Relaxation rate of a birth–death process with saturable gain

A count n = 0, 1, 2, … rises by one at rate b(n) = 12(n + 1)/(n + 4) (saturable gain) and falls by one at rate d(n) = 4n + 4n/(n + 4) (decay + Michaelis–Menten removal). Bound the generator's gap Δ, with no cut-off on n.

Bounds are rounded outwards (lower ones down, upper ones up), and the constant B in Hardy's inequality is rounded up. Percentages come from the printed bounds.

For any observable f, the differences f(n+1) − f(n) decay under a tridiagonal matrix whose row n is −d(n), a(n) = b(n) + d(n+1), −b(n+1). Constants drop out, so its lowest level is Δ. A positive trial vector with successive ratios v(n) gives Chen's Barta-type bound Δ ≥ inf κ(n), κ = a(n) − d(n)/v(n−1) − b(n+1)v(n).
With v = 1, κ = (4n² + 36n + 60)/[(n + 4)(n + 5)], and runs 3, 10/3, 74/21, 51/14, 67/18, 34/9, …. Its least value is at n = 0, so Δ ≥ 3.

From π(n+1)/π(n) = b(n)/d(n+1), the equilibrium π runs 0.462, 0.289, 0.148, 0.065, 0.025, 0.0083, 0.0025, …, with median 1. Hardy's inequality gives Δ ≥ 1/(4B), where B is the largest product of a tail's probability and the resistance Σ1/(πb) between it and the median. From the unrounded π, the largest on each side are 1/b(0) = 1/3 for n = 0 and 0.101 × 1.85 for n ≥ 3. So Δ ≥ 1/(4 × 0.334) ≥ 0.748.

To force κ ≥ x, take p(n) = b(n+1)v(n) from the pivots p(n) = a(n) − x − b(n)d(n)/p(n−1):
n | b | d | a | p at x = 3.3, rounded down | at 3.32, up
0 | 3 | 0 | 7.8 | 4.5 | 4.48
1 | 4.8 | 4.8 | 212/15 | 5.71 | 5.68
2 | 6 | 28/3 | 138/7 | 6.6 | 6.54
3 | 48/7 | 96/7 | 174/7 | 7.3 | 7.16
4 | 7.5 | 18 | 535/18 | 7.92 | 7.55
5 | 8 | 200/9 | 34.4 | 8.65 | 7.54
6 | 8.4 | 26.4 | 2142/55 | – | 6.22
7 | 96/11 | 336/11 | 1432/33 | – | −2.78
As p(5) ≥ b(6), continue with v = 1. Then κ(6 + j) − 3.3 ≥ (7j² + 147j + 570)/[10(j + 10)(j + 11)] ≥ 0, so Δ ≥ 3.3. The pivot −2.78 shows that a finite block has a level at or below 3.32, so Δ ≤ 3.32.

The same two tests, with x optimized:
pivots kept | tail v | Δ ≥ | Δ ≤ | width over the best upper bound | seconds
2 | 1 | 3.16 | 5.22 | 62% | 0.1
3 | 1 | 3.246 | 4.18 | 28% | 0.1
5 | 1 | 3.3006 | 3.47 | 5.1% | 0.1
7 | 1 | 3.30818 | 3.329 | 0.63% | 0.1
9 | 1 | 3.30883 | 3.3104 | 0.047% | 0.1
10 | 1 | 3.30886 | 3.30924 | 0.011% | 0.09
12 | 1 | 3.30887 | 3.30889 | <0.001% | 0.1

So 3.30887 ≤ Δ ≤ 3.30889, a width of under 0.001% of the upper bound. Hardy reaches 23% of that bound, and v = 1 reaches 91%. The test function n has ⟨b⟩/Var n ≈ 4.387/1.323, about 1.00 times that bound (uncertified).